Ground-state energy of soft matter on a line with the soft-core repulsion 1/(1 + (r/0.95)⁶)

Identical classical particles lie on a line at mean density 1, with the pair energy v(r) = 1/(1 + (r/0.95)⁶). They may coincide. Bound e₀, the infimum of the energy per particle e over all periodic configurations, with any cell and any number of particles in it.

Bounds are rounded outwards (lower ones down, upper ones up). Unless stated otherwise, gaps come from the printed bounds, and shares of the gap are rounded so that they add up.

Poisson summation gives, for any smooth and rapidly falling radial h,
e = [ĥ(0) − h(0)]/2 + ½ Σ n (v − h)(r) + ½ Σ m ĥ(k),
where n is the mean number of partners at distance r, m ≥ 0 is the Bragg intensity at |k| > 0 (1 for each reciprocal vector of a lattice), and transforms use exp(−2πik·x). The first term is Cohn and Kumar's bound if h ≤ v and ĥ ≥ 0. Numerically v̂(0) = 1.990, and v̂ dips to −0.19 at k = 0.72, so h = v isn't allowed. The evenly spaced crystal has its first Bragg shell at 1.000, and putting that at the dip would take (1.000/0.72) = 1.4 particles per site.

The best trial crystal from a wider scan, and four of its rivals, with each pair on a site costing v(0) = 1. Both v and e use the unrounded r, and e covers all shells, with the tail bounded.
crystal | per site | first three r (n) on other sites | v(r) | e, at most
trimerized (gaps 9:9:2) | 1 | 0.3 (0.67), 1.35 (1.33), 1.65 (1.33) | 0.999, 0.108, 0.0351 | 0.4307
evenly spaced | 1 | 1 (2), 2 (2), 3 (2) | 0.424, 0.0114, 0.00101 | 0.437
evenly spaced | 2 | 2 (4), 4 (4), 6 (4) | 0.0114, 0.000179, 1.58×10⁻⁵ | 0.524
evenly spaced | 3 | 3 (6), 6 (6), 9 (6) | 0.00101, 1.58×10⁻⁵, 1.38×10⁻⁶ | 1.004
evenly spaced | 4 | 4 (8), 8 (8), 12 (8) | 0.000179, 2.80×10⁻⁶, 2.46×10⁻⁷ | 1.51
Thick alternating slabs of two crystals do better: evenly spaced with 2 per site (volume 0.75 per particle, e ≤ 0.6235) and evenly spaced with 1 per site (volume 1.16 per particle, e ≤ 0.2370). The lever rule gives them 16/41 and 25/41 of the particles, so e₀ ≤ 0.3879.

A certificate of degree 3. With x = 0.6πr² and y = πk²/0.6, the transform takes x, x², x³ times e⁻ˣ to 0.5 − y, 0.75 − 3y + y², 1.875 − 11.25y + 7.5y² − y³ times 0.6^(−1/2) e⁻ʸ. So
h = (0.998 + 0.334x + 0.221x² − 0.0352x³) e⁻ˣ has
ĥ = 0.6^(−1/2) (1.26475 − 0.601y − 0.043y² + 0.0352y³) e⁻ʸ.
Interval arithmetic proves h ≤ v and ĥ ≥ 0. It's nearly tight at r = 0 (v = 1.000, h = 0.9980), r = 1.34 (v = 0.1127, h = 0.1117) and k = 0.75 (ĥ = 0.0014). With ĥ(0) = 1.6328 it gives e₀ ≥ 0.317.

Higher degrees, verified in the same way, with the best of five widths. Gaps are relative to the upper bound. The shells (uncertified) are the first with a weight over 0.001 in the relaxed optimum, the cheapest n, m ≥ 0 that obey Poisson's formula to that degree. No configuration need have them.
degree | x/πr² | r (n) | k (m) | lower bound | gap | seconds (for that width)
3 | 0.6 | 0 (0.33), 1.337 (2.7) | 0.752 (2.02) | 0.3205 | 17% | 0.05
7 | 0.2 | 0 (0.34), 1.338 (2.68), 2.679 (2.69) | 0.748 (2.01) | 0.3238 | 17% | 0.1
15 | 0.2 | 0 (0.34), 1.339 (2.68), 2.678 (2.68) | 0.747 (2), 1.493 (1.99) | 0.3239 | 16% | 0.1
Degrees 27 and 41 gave no better verified bound. So 0.3239 ≤ e₀ ≤ 0.3879.

The gap, from unrounded values, shell by shell in the best trial state (within a slab, m is multiplied by its density):
crystal, per site | shell | n or m | share of gap
evenly spaced, 2 | r = 0 | 1 | under 0.1%
evenly spaced, 2 | r = 1.5 | 4 | 5.8%
evenly spaced, 2 | k = 0.667 | 2.67 | 6.9%
evenly spaced, 2 | k = 1.333 | 2.67 | under 0.1%
evenly spaced, 1 | r = 1.16 | 2 | 18.8%
evenly spaced, 1 | r = 2.32 | 2 | under 0.1%
evenly spaced, 1 | k = 0.862 | 1.72 | 3.4%
evenly spaced, 1 | k = 1.724 | 1.72 | under 0.1%
The density difference between the slabs, which is intensity near k = 0, supplies 59.3%. Farther shells supply 5.8%.

The last h also proves e₀ ≥ 0.8239ρ − 0.5 at every density ρ. If no two particles are closer than r₀, h ≤ v is only needed beyond it, and degree 41 gives e ≥ 0.3483 for r₀ = 0.3, e ≥ 0.3784 for r₀ = 0.5 and e ≥ 0.4115 for r₀ = 0.7. So no configuration that keeps all particles 0.7 apart can reach e₀.

The relaxed optimum ignores that particles are indivisible. Its shells, unrounded, give the count X in a random interval of length 1.4 the variance 0.078, but an integer with that mean has at least 0.24. Averaging (X − 1)(X − 2) ≥ 0 gives Yamada's condition Σ n γ(r) ≥ 0.8, where γ is the overlap of two such windows, which ends at r = 1.4. So h + λγ ≤ v adds 0.4λ to the bound. With λ ≈ 0.52 and a new h of degree 15, 0.3495 ≤ e₀ ≤ 0.3879, which closes 40% of the gap. The first shells move to r (n) = 0 (0.36), 1.237 (1.77), 1.834 (1.55), 2.649 (0.18).